Ranking 4 shapes of H₆⁵⁺

Shape I: Sites 1–6 are fixed in the xy plane at (0,0), (1,1), (3,1), (5,1), (7,1) and (9,1), with x in units of 0.7 and y in units of 0.7√3.
Shape II: Sites 1–6 are fixed in the xy plane at (0,0), (2,0), (3,1), (5,1), (7,1) and (8,0), with x in units of 0.7 and y in units of 0.7√3.
Shape III: Sites 1–6 are fixed in the xy plane at (0,2), (1,1), (2,0), (4,0), (6,0) and (7,1), with x in units of 0.7 and y in units of 0.7√3.
Shape IV: Sites 1–6 are fixed in the xy plane at (0,1), (1,0), (1,2), (2,3), (3,2) and (5,2), with x in units of 0.7 and y in units of 0.7√3.
Each site holds a proton. An electron in ℝ³ has H = −½Δ − Σ Zᵢ/rᵢ in atomic units, Zᵢ being the 6 charges and rᵢ its distances to them. How do I, II, III and IV rank by the ground energy E, and by E + U with the nuclear repulsion U?

Bounds are rounded outwards (lower ones down, upper ones up). Differences and the percentage come from the printed bounds.

First, each one's point group, its repulsion, and the upper bound from an atomic orbital exp(−Zᵢrᵢ) on the best site:
I (Cs): U = 5/1.4 + 1/√5.88 + 3/2.8 + 1/√13.72 + 2/4.2 + 1/√25.48 + 1/5.6 + 1/√41.16 is in [6.33396, 6.33397]. Site 3 feels the potential 2/1.4 + 1/2.42 + 1/2.8 + 1/4.2 ≈ 2.44, and gives E ≤ −2.71.
II (Cs): U = 5/1.4 + 3/√5.88 + 1/2.8 + 3/√13.72 + 1/4.2 + 1/√25.48 + 1/5.6 is in [6.59044, 6.59045]. Site 4 feels the potential 2/1.4 + 2/2.42 + 1/3.70 ≈ 2.53, and gives E ≤ −2.79.
III (Cs): U = 5/1.4 + 2/√5.88 + 2/2.8 + 3/√13.72 + 1/4.2 + 1/√23.52 + 1/√25.48 is in [6.56282, 6.56283]. Site 4 is as in II.
IV (Cs): U = 6/1.4 + 3/√5.88 + 3/2.8 + 3/√13.72 is in [7.40424, 7.40425]. Site 3 feels the potential 3/1.4 + 1/2.42 + 1/2.8 ≈ 2.91, and gives E ≤ −3.08.

By Lieb's monotonicity theorem, E can't fall if none of the 15 distances shrinks.
E(II) ≤ E(I): going from one to the other stretches R₁₆ from 5.6 to 6.42, R₂₄ from 2.42 to 2.8, R₂₅ from 3.70 to 4.2, R₂₆ from 4.2 to 5.6, R₃₆ from 3.70 to 4.2 and R₄₆ from 2.42 to 2.8.
E(III) ≤ E(I): sending III's sites 1–6 to I's 6, 5, 4, 3, 2, 1 stretches R₁₄ from 3.70 to 4.2, R₁₅ from 4.85 to 5.6, R₁₆ from 5.05 to 6.42, R₂₄ from 2.42 to 2.8, R₂₅ from 3.70 to 4.2 and R₂₆ from 4.2 to 5.05.
E(IV) ≤ E(II): sending IV's sites 1–6 to II's 5, 6, 4, 3, 2, 1 stretches R₁₅ from 2.42 to 3.70, R₁₆ from 3.70 to 5.05, R₂₅ from 2.8 to 4.2, R₂₆ from 3.70 to 5.6, R₃₅ from 1.4 to 2.42 and R₃₆ from 2.8 to 3.70.
E(IV) ≤ E(III): sending IV's sites 1–6 to III's 5, 6, 4, 3, 2, 1 stretches R₁₅ from 2.42 to 3.70, R₁₆ from 3.70 to 4.85, R₂₅ from 2.8 to 4.2, R₂₆ from 3.70 to 5.05, R₃₅ from 1.4 to 2.42, R₃₆ from 2.8 to 3.70 and 1 more.

Write E = −k²/2. Relative to −½Δ + k²/2, each k/rᵢ has the eigenvalue 1/n on the nth shell of Sturmians (hydrogen orbitals with exponent k) about its site. Raising these to 1/(N+1) past shell N can only strengthen the attraction, and dropping them only weaken it, so finite matrices enclose E (Birman–Schwinger). The table has these enclosures, and how many of the 6 pairs they order.
N | I | II | III | IV | by E | by E+U | time
2 | [−4.00, −1.88] | [−4.02, −1.98] | [−4.01, −1.96] | [−4.18, −2.32] | 0 | 0 | 0.2 s
4 | [−3.15, −2.57] | [−3.22, −2.73] | [−3.21, −2.72] | [−3.57, −3.24] | 3 | 1 | 0.2 s
6 | [−3.02, −2.86] | [−3.13, −3.01] | [−3.11, −3.00] | [−3.513, −3.461] | 3 | 3 | 0.4 s
8 | [−2.994, −2.946] | [−3.104, −3.069] | [−3.091, −3.057] | [−3.504, −3.485] | 5 | 5 | 1.6 s
10 | [−2.987, −2.966] | [−3.099, −3.083] | [−3.086, −3.070] | [−3.5010, −3.4917] | 5 | 5 | 5.9 s

N = 10 leaves open II/III in E, and II/III in E + U. The ground state is invariant under its point group, and the same shells give a floor ρ under the second invariant level. So an invariant Gaussian trial function with variance σ² has Temple's E ≥ ⟨H⟩ − σ²/(ρ − ⟨H⟩).
II: 492 functions (44 s) give E ≤ ⟨H⟩ ≤ −3.093319 and σ² ≤ 5.21×10⁻⁵; with ρ = −2.75, E(II) ≥ −3.093319 − 5.21×10⁻⁵/0.343319 ≥ −3.09348.
III: 492 functions (42 s) give E ≤ ⟨H⟩ ≤ −3.080460 and σ² ≤ 4.81×10⁻⁵; with ρ = −2.73, E(III) ≥ −3.080460 − 4.81×10⁻⁵/0.35046 ≥ −3.08060.

With the best bounds above, the differences in E are II − IV in [0.3982, 0.4077], III − II in [0.01271, 0.01302] and I − III in [0.093, 0.115]. So IV < II < III < I. The widest enclosure is 4.2% of the least difference between IV and I, 0.5047. The differences in E + U are III − I in [0.114, 0.136], II − III in [0.01459, 0.01492] and IV − II in [0.4061, 0.4156]. So I < III < II < IV.